Bounds from closed walks for the Hubbard model on the square bilayer at n = 1

Spin-½ electrons move on an infinite two-dimensional lattice with sites A and B in each cell. Each cell's bonds, with the far end's cell offset in brackets, are of two types:
  α: A–A(1,0), B–B(1,0), A–A(0,1), B–B(0,1), with t = 1
  β (between the layers): A–B, with t = 0.7
Each site has five bonds.

  H = −Σ_bonds t T_ij + Σ_sites U d_i,

with T_ij = Σ_σ (c†_iσ c_jσ + h.c.), n_i = n_i↑ + n_i↓ and d_i = n_i↑ n_i↓. Here U = 1. There is n = 1 electron per site, and e is the ground-state energy per site. What do closed walks prove about e and ⟨d⟩?

Bounds are rounded outwards (lower ones down, upper ones up). Gaps come from the printed bounds, as does the percentage after “at least”, which is rounded down.

The Langer–Mattis bound. The lattice is bipartite, so averaging over particle–hole conjugation makes every ⟨n_iσ⟩ = ½. Then b_iσ = (2n_i,−σ − 1)c_iσ has {b, b†} = 1 and ⟨{c, b†}⟩ = 0, so c and b obey Pauli's principle as two orbitals would. Since d = (c†b + b†c)/4 + n_σ/2, H is quadratic in them apart from U/4 per site, and a level ε of the hopping matrix gives the block [[ε, 0.125], [0.125, 0]] for each spin. Filling the negative levels gives
  e ≥ 0.25 − avg √(ε² + 0.0625),
where avg is the mean over that matrix's spectrum. The Fermi sea in a staggered magnetic field ±Δ has ⟨d_i⟩ = ¼ − m_i², m_i being its staggered shift of ⟨n_i↑⟩. With |U|m² ≥ 2Δm − Δ²/|U|,
  e ≤ 0.25 + Δ² − avg √(ε² + Δ²).

At wave vector k the levels solve ε² + (4 cos k₁ + 4 cos k₂)ε + 3.51 + 2 cos 2k₁ + 4 cos(k₁ + k₂) + 4 cos(k₁ − k₂) + 2 cos 2k₂ = 0. Let w count the walks of j steps to each site, weighted by the product of their t. Then Σw², averaged over the start, is M_2j = avg ε^2j.
  From A (and likewise B), by j:
    1: 1 on A(−1,0), A(0,−1), A(0,1), A(1,0); 0.7 on B. Σw² = 4.49.
    2: 4.49 on A; 2 on A(−1,−1), A(−1,1), A(1,−1), A(1,1); 1.4 on B(−1,0), B(0,−1), B(0,1), B(1,0); 1 on A(−2,0), A(0,−2), A(0,2), A(2,0). Σw² = 48.0001.
    3: 10.47 on 4 sites; 8.743 on B; 4.2 on 4 sites; 3 on 8 sites; 2.1 on 4 sites; 1 on 4 sites. Σw² ≈ 679.12.
    4: 48.0001 on A; 29.88 on 4 sites; 26.572 on 4 sites; 18.94 on 4 sites; 8.4 on 8 sites; 6 on 4 sites; 4 on 8 sites; 2.8 on 4 sites; 1 on 4 sites. Σw² ≈ 11006.
Carried on to j = 6, this gives M_2 = 4.49, M_4 = 48.0001, M_6 ≈ 679.12, M_8 ≈ 11006, M_10 ≈ 192620 and M_12 ≈ 3534400. Numbers marked ≈ are rounded from exact fractions, which the later steps use.

In x = ε², the square root has negative even derivatives and positive odd ones. So Gauss's quadrature overestimates its mean, and Radau's, with an extra node at x = 0, underestimates it.
  One Gauss node, at M_2: e ≥ 0.25 − √(4.49 + 0.0625) ≥ −1.8837.
  One Radau node, at M_4/M_2 ≈ 10.6904 with weight M_2²/M_4 ≈ 0.420001, and Δ = 0.3: 0.25 + 0.09 − (0.579999) × 0.3 − (0.420001)√(10.6904 + 0.09) gives e ≤ −1.2130.
More nodes are zeros of the orthogonal polynomials P_(j+1) = εP_j − a_j P_(j−1), with a_j = 4.49, 2784/449, ≈5.9620, ≈5.9173, ≈5.4456, ≈5.2525. An equation with ≈ has rounded coefficients, and the nodes solve the exact one. Each sum is of weight × square root, and its bound is certified from unrounded values.
  Gauss, to M_6: x² − 16.652x + 26.769 ≈ 0 at 1.802674 and 14.849740; 0.794028 × 1.365714 + 0.205972 × 3.861637 ≈ 1.879804, so e ≥ −1.6299.
  Radau, to M_8, Δ = 0.23: x² − 22.57x + 90.028 ≈ 0 at 5.17584 and 17.39389; 0.40754 × 0.23000 + 0.47595 × 2.28664 + 0.11651 × 4.17694 ≈ 1.66872, so e ≤ −1.3658.
  Gauss, to M_10: x³ − 28.015x² + 180.71x − 145.77 ≈ 0 at 0.93870, 8.24750 and 18.82909; 0.62497 × 1.00060 + 0.29846 × 2.88271 + 0.07657 × 4.34645 ≈ 1.81853, so e ≥ −1.5686.
  Radau, to M_12, Δ = 0.19: x³ − 33.268x² + 299.26x − 618.64 ≈ 0 at 2.94749, 10.69448 and 19.62577; 0.31151 × 0.19000 + 0.43626 × 1.72731 + 0.19550 × 3.27576 + 0.05673 × 4.43417 ≈ 1.70470, so e ≤ −1.4186.
Walks of 16 steps give −1.5476 ≤ e ≤ −1.4435, and of 24 steps give −1.5324 ≤ e ≤ −1.4655, and of 32 steps give −1.5275 ≤ e ≤ −1.4743, in <0.1 s. By Radau's rule the lower formula is at most −1.5201.

Anderson's bound instead spreads one cell of H − μN over equivalent terms of an operator h on the sites A01 A10 A11 B11 A12 A21, numbered from 1, and takes its lowest level over all particle numbers. Sites are named by position, so B10 is site B of cell (1,0). The best weights, at μ = 0.5, round to
  h = −4(T_13 + T_23 + T_35 + T_36)/4 − 0.7 T_34 + 2 d_3 − n_3.
With 0, 1, 2, … electrons the lowest levels are about 0.00, −2.68, −4.767, −4.767, −4.767, −4.767, −4.767, −4.767, −4.767, −4.767, −4.767, −2.68, 0.00. The proved minimum gives e ≥ [−4.7674 + 0.5 × 2]/2 = −1.8837.
Below, U varies, and the best bounds' gap is relative to |upper bound|.
U | Langer–Mattis | cluster | upper bound | gap
0.25 | −1.6859 | −2.0574 | −1.6566 | 1.8%
0.5 | −1.6295 | −1.9977 | −1.5955 | 2.1%
1 | −1.5275 | −1.8837 | −1.4743 | 3.6%
2 | −1.3588 | −1.6772 | −1.2400 | 9.6%
4 | −1.1098 | −1.3431 | −0.8741 | 27%
The cluster is better in no row. At large U the two formulas tend to −8.98/|U| and −4.49/|U|.

At U = 1, a Hartree–Fock state with no appreciable local spins and about equal densities on all sites improves the upper bound to −1.4860, so at least 21% of the gap between the two 32-step bounds lies on the upper side. Thus −1.5275 ≤ e ≤ −1.4860. The lower bound comes from walks of 32 steps, by a separate certificate that is not shown. Since e is concave in U with slope ⟨d⟩, the chord to U = 2 gives ⟨d⟩ ≥ (−1.3588 + 1.4860)/1 ≥ 0.127, and that to U = 0 gives ⟨d⟩ ≤ (−1.4860 + 1.7464)/1 ≤ 0.261, no better than the obvious ¼. The bound −1.7464 at U = 0 is from the same Gauss rule. Uncertified, the 32-step lower bound's slope is 0.190, and the best trial state has 0.250.